Cutting a 13-site piece of the square lattice into fragments: lower bounds in the attractive Hubbard model

The sites, with one orbital each, lie on a square grid:

 1   2   3   4
         5   6   7   8
             9  10  11
            12  13

The 16 nearest-neighbour bonds are 1–2–3–4, 5–6–7–8, 9–10–11, 12–13, 3–5, 4–6, 6–9, 7–10, 8–11, 9–12 and 10–13. The Hamiltonian is H = −t Σ hᵢⱼ + U Σ nᵢ↑nᵢ↓, where hᵢⱼ = Σσ (c†ᵢσ cⱼσ + h.c.) hops along a bond. Here t = 1 and U = −2, so energies are in units of t.

We bound E₀, the lowest energy of this finite lattice model with 12 electrons, using interacting pieces of at most six sites.

Bounds are rounded outwards (lower ones down, upper ones up). Gaps and percentages come from the printed numbers.

From above, the best determinant found gives −22.480 and a matrix-product state of bond dimension 200 gives E₀ ≤ −23.093, with a hopping energy of −15.1. For a lower bound, put xᵢ = nᵢ − 1 and qᵢ = xᵢ²/2. Since Σxᵢ = −1, the on-site terms equal −2Σqᵢ + 1, and any multiple μ(Σxᵢ + 1) can be subtracted. If H is cut into pieces, E₀ is at least the sum of their lowest eigenvalues, each taken over all electron numbers N and spins S (Anderson's bound).

Start with the squares with linking pieces. A linking piece is a bond that those rings miss, with its neighbours if that makes at most six. Each term is shared equally among those of the five pieces that contain it. Here μ = 0, which leaves a constant of 1. Like pieces share a row.

piece | how many | N, S | energy ≥
−(h₁₂ + h₂₃) − (1/2)(h₃₄ + h₃₅) − 2(q₁ + q₂) − (q₃ + q₄ + q₅) | 1 | 4, 0 or 6, 0 | −6.146
−(1/2)(h₃₄ + h₃₅) − (h₄₆ + h₅₆) − (q₃ + q₄ + q₅ + q₆) | 1 | 4, 0 | −4.550
−(h₆₇ + h₆₉) − (1/2)(h₇,₁₀ + h₉,₁₀) − (q₆ + q₇ + q₉) − (2/3)q₁₀ | 1 | 4, 0 | −4.403
−(h₇₈ + h₈,₁₁ + h₁₀,₁₁) − (1/2)h₇,₁₀ − q₇ − 2(q₈ + q₁₁) − (2/3)q₁₀ | 2 | 4, 0 | −5.803

So E₀ ≥ 1 − 6.146 − 4.550 − 4.403 − 2×5.803 = −25.705. The pieces' ground states disagree: ⟨h₇,₁₀⟩ is −0.26 in {7, 8, 10, 11} but 0.60 in {6, 7, 9, 10} (the symmetry-averaged trial state has 0.59), and ⟨q₃⟩ is 0.306 in {1, 2, 3, 4, 5} but 0.445 in {3, 4, 5, 6} (the trial state has 0.316). Moving a little of a term to the piece where it contributes the higher energy raises the sum.

The next table tunes the shares, then adds a free-electron piece that spans the whole graph (its minimum is −Σ|one-electron levels|), and then lets overlapping pieces trade terms Sᵢ·Sⱼ, xᵢxⱼ and longer hops that cancel in the sum. Each entry has its own tuned μ. A piece that lies inside a larger one is dropped.

pieces | how many | sites in each | equal | tuned | free piece | trades | gap/hopping energy | seconds
bonds | 16 | 2 | −37.47 | −37.18 | −26.69 | −26.69 | 24% | 1.5
stars (a site and its neighbours) | 12 | 3–5 | −27.68 | −26.00 | −25.00 | −24.94 | 12% | 4.6
connected triples | 28 | 3 | −30.29 | −29.10 | −25.54 | −25.48 | 16% | 3.7
squares with linking pieces | 5 | 4–5 | −25.69 | −25.01 | −24.58 | −24.51 | 9.4% | 1.9
connected sets of four | 47 | 4 | −29.85 | −24.83 | −24.58 | −24.41 | 8.7% | 15
fused squares (joined in pairs where they share a bond) with linking pieces | 4 | 4–6 | −25.55 | −24.44 | −24.20 | −24.09 | 6.6% | 6.0

For the fused squares with linking pieces, the three steps remove 45%, 10% and 4% of the equal shares' gap. The connected sets of four end above the squares with linking pieces, although the latter have up to five sites.

Here is a whole certificate on the fused squares with linking pieces, with the shares from the column “free piece” rounded. Here μ = 0, which leaves a constant of 1. Copies are images under the symmetries of H. A piece's slack is its mean in the symmetry-averaged trial state less its bound.

piece | copies | N, S | energy ≥ | slack
−h₁₂ − 0.9h₂₃ − 0.2(h₃₄ + h₃₅) − 2(q₁ + q₂) − 1.7q₃ − 0.1(q₄ + q₅) | 1 | 4, 0 or 6, 0 | −4.909 | 0.129
−0.6(h₃₄ + h₃₅) − 0.5(h₄₆ + h₅₆) − 0.3q₃ − 1.9(q₄ + q₅) − 0.4q₆ | 1 | 4, 0 | −3.806 | 0.204
−0.4h₆₇ − 0.1(h₆₉ + h₉,₁₀) − 0.8(h₇₈ + h₈,₁₁) − 0.6h₇,₁₀ − 0.7h₁₀,₁₁ − 0.8q₆ − 2.1q₇ − 2(q₈ + q₁₁) + 0.1q₉ − q₁₀ | 2 | 6, 0 | −6.159 | 0.271
−0.1h₂₃ − 0.2(h₃₄ + h₃₅ + h₇₈ + h₈,₁₁ + h₉,₁₂ + h₁₂,₁₃) − 0.5(h₄₆ + h₅₆ + h₆₇ + h₆₉) − 0.3(h₇,₁₀ + h₉,₁₀ + h₁₀,₁₁ + h₁₀,₁₃) | 1 | free | −4.223 | 0.287

So E₀ ≥ 1 − 4.909 − 3.806 − 2×6.159 − 4.223 = −24.256. The slacks of all copies add up to 1.162, which is this certificate's gap up to rounding, and 47% of that lies in the piece on {6, 7, 8, 9, 10, 11} and its image. The best entry in the table of all the cuts gives −24.09 ≤ E₀ ≤ −23.093.